Handy–Bessis bounds for the potential 0.5/r⁴ + 6/r³ + r (three dimensions, ℓ = 0)

A particle in three dimensions has H = p² + V(r), with V = 0.5/r⁴ + 6/r³ + r and ħ = 2m = 1. Its angular momentum is ℓ = 0. Bound the lowest level of this sector, E₀.

Bounds, including derived ones, are rounded outwards (lower ones down, upper ones up). Widths and widening factors come from the printed numbers.

The reduced radial function u obeys −u″ + Uu = Eu, with U = V, and vanishes at the origin faster than any power. The lowest state has no node, so μₜ = ∫rᵗu dr are the moments of a positive measure. For a test function h, (H − E)h = R with
  R = −h″ + (r + 6r⁻³ + 0.5r⁻⁴ − E)h.
At E = E₀, ∫Ru dr = 0. Taking h = rᵗ for any integer t gives
  μₜ₊₁ − Eμₜ − t(t − 1)μₜ₋₂ + 6μₜ₋₃ + 0.5μₜ₋₄ = 0
With μ₀ = 1, in terms of E, μ₁, μ₋₁, μ₂ and μ₋₂,
  μ₋₄ = 2E − 2μ₁ − 24Eμ₁ + 24μ₂ + 144μ₋₂
  μ₋₅ = −2 − 24E + 24μ₁ + 296Eμ₁ + 2Eμ₋₁ − 296μ₂ − 1776μ₋₂
  μ₋₃ = 2Eμ₁ − 2μ₂ − 12μ₋₂
  μ₋₆ = 24 + 312E − 312μ₁ − 3840Eμ₁ − 2μ₋₁ − 24Eμ₋₁ + 3840μ₂ + 23040μ₋₂ + 2Eμ₋₂

Their Hankel matrix must be positive, also when weighted by r. Where that fails, some h has R > 0, which the integral above forbids at E₀. At E = 3.3,
  h = r³ − 12r² + 42r − 30 + 3r⁻¹ + 4r⁻²
  h″ = 6r − 24 + 6r⁻³ + 24r⁻⁴
  R = r⁴ − 15.3r³ + 81.6r² − 174.6r + 132 − 77.4r⁻¹ + 232.8r⁻² − 165r⁻³ − 21r⁻⁴ + 25.5r⁻⁵ + 2r⁻⁶
R is positive for r > 0, with minimum 0.34 at r ≈ 2.25. As h > 0 too, the local energy E + R/h exceeds E, and E₀ > 3.3 (Barta).
At E = 3.4,
  h = r⁴ + 200r³ − 2300r² + 8500r − 10400 + 6000r⁻¹ − 1500r⁻² + 200r⁻³
  h″ = 12r² + 1200r − 4600 + 12000r⁻³ − 9000r⁻⁴ + 2400r⁻⁵
  R = r⁵ + 196.6r⁴ − 2980r³ + 16308r² − 40494r + 47160.5 − 35600r⁻¹ + 55150r⁻² − 70830r⁻³ + 39800r⁻⁴ − 8400r⁻⁵ + 450r⁻⁶ + 100r⁻⁷
R is positive for r > 0, with minimum 23 at r ≈ 2.30. Also h > 0, so E₀ > 3.4.
At E = 5,
  h = r⁴ − 25r³ + 224r² − 830r + 1100 − 560r⁻¹ + 100r⁻² + 10r⁻³
  h″ = 12r² − 150r + 448 − 1120r⁻³ + 600r⁻⁴ + 120r⁻⁵
  R = r⁵ − 30r⁴ + 349r³ − 1962r² + 5406r − 6657.5 + 4231.5r⁻¹ − 5358r⁻² + 7255r⁻³ − 3410r⁻⁴ + 200r⁻⁵ + 110r⁻⁶ + 5r⁻⁷
R is positive for r > 0, with minimum 2.3 at r ≈ 5.36. Here h changes sign at r ≈ 1.16 and 6.32. Kept only where h < 0, so that hR < 0, the test function is a trial state of energy below E, so E₀ < 5.
The table has the best bounds found as more moments are used, each with an exactly checked h. Diagonalization guides the search for E. The interval's width is relative to the first excitation energy in this sector, E₁ − E₀ ≈ 1.53.

moments | matrix size | E₀ | width | seconds
r⁻⁴ to r² | 4 | ≥ 2.76 | — | 0.03
r⁻⁵ to r³ | 5 | ≥ 2.76 | — | 0.04
r⁻⁶ to r⁴ | 6 | ≥ 3.41 | — | 0.05
r⁻⁷ to r⁵ | 7 | [3.49, 4.56] | 0.70 | 0.06
r⁻⁸ to r⁶ | 8 | [3.53, 4.00] | 0.31 | 0.08
r⁻⁹ to r⁷ | 9 | [3.68, 4.00] | 0.21 | 0.09
r⁻¹¹ to r⁹ | 11 | [3.730, 3.765] | 0.023 | 0.1
r⁻¹³ to r¹¹ | 13 | [3.739, 3.7498] | 0.0071 | 0.2
r⁻¹⁵ to r¹³ | 15 | [3.7469, 3.7481] | 7.8×10⁻⁴ | 0.3
r⁻¹⁷ to r¹⁵ | 17 | [3.74737, 3.74771] | 2.2×10⁻⁴ | 0.4
r⁻²¹ to r¹⁹ | 21 | [3.747435, 3.7474442] | 6.0×10⁻⁶ | 0.8

With moments from r⁻¹¹ to r⁹: leaving out the matrix weighted by r widens the interval to [3.59, 3.87], by a factor of 8.0.

E₀ is concave in the coefficient of r⁻³ in V, with slope ⟨r⁻³⟩. The same method gives E₀ ≥ 3.7197821 at 5.7 and E₀ ≥ 3.7742409 at 6.3. The chords to E₀ ≤ 3.7474442 at 6 put ⟨r⁻³⟩ in [0.0893, 0.0923], and diagonalization gives 0.0907.

Let E* be the lowest level for ℓ = 1. With test functions h,
  R = −h″ + (r + 2r⁻² + 6r⁻³ + 0.5r⁻⁴ − E)h
  μₜ₊₁ − Eμₜ − (t + 1)(t − 2)μₜ₋₂ + 6μₜ₋₃ + 0.5μₜ₋₄ = 0
  μ₋₄ = 2E − 2μ₁ − 24Eμ₁ + 48μ₋₁ + 24μ₂ + 140μ₋₂
  μ₋₅ = −2 − 24E + 24μ₁ + 288Eμ₁ − 576μ₋₁ + 2Eμ₋₁ − 288μ₂ − 1680μ₋₂
  μ₋₃ = 2Eμ₁ − 4μ₋₁ − 2μ₂ − 12μ₋₂
At E = 3.6,
  h = r³ − 13r² + 50r − 37 + 10r⁻²
  h″ = 6r − 26 + 60r⁻⁴
  R = r⁴ − 16.6r³ + 96.8r² − 221r + 139.2 + 32.5r⁻¹ + 183.5r⁻² − 197r⁻³ − 58.5r⁻⁴ + 60r⁻⁵ + 5r⁻⁶
R is positive for r > 0, with minimum 0.22 at r ≈ 2.43. Also h > 0, so E* > 3.6.
At E = 5.3,
  h = r⁴ − 27r³ + 260r² − 1030r + 1530 − 900r⁻¹ + 200r⁻² + 10r⁻³
  h″ = 12r² − 162r + 520 − 1800r⁻³ + 1200r⁻⁴ + 120r⁻⁵
  R = r⁵ − 32.3r⁴ + 403.1r³ − 2418r² + 7103r − 9170.5 + 4456.5r⁻¹ − 4040r⁻² + 8612r⁻³ − 5435r⁻⁴ + 650r⁻⁵ + 160r⁻⁶ + 5r⁻⁷
R is positive for r > 0, with minimum 1.5 at r ≈ 1.51. Here h changes sign at r ≈ 1.33 and 5.56, so E* < 5.3.
Moments from r⁻²¹ to r¹⁹ put E* in [4.083273, 4.0832836], and E* − E₀ in [0.3358288, 0.3358486].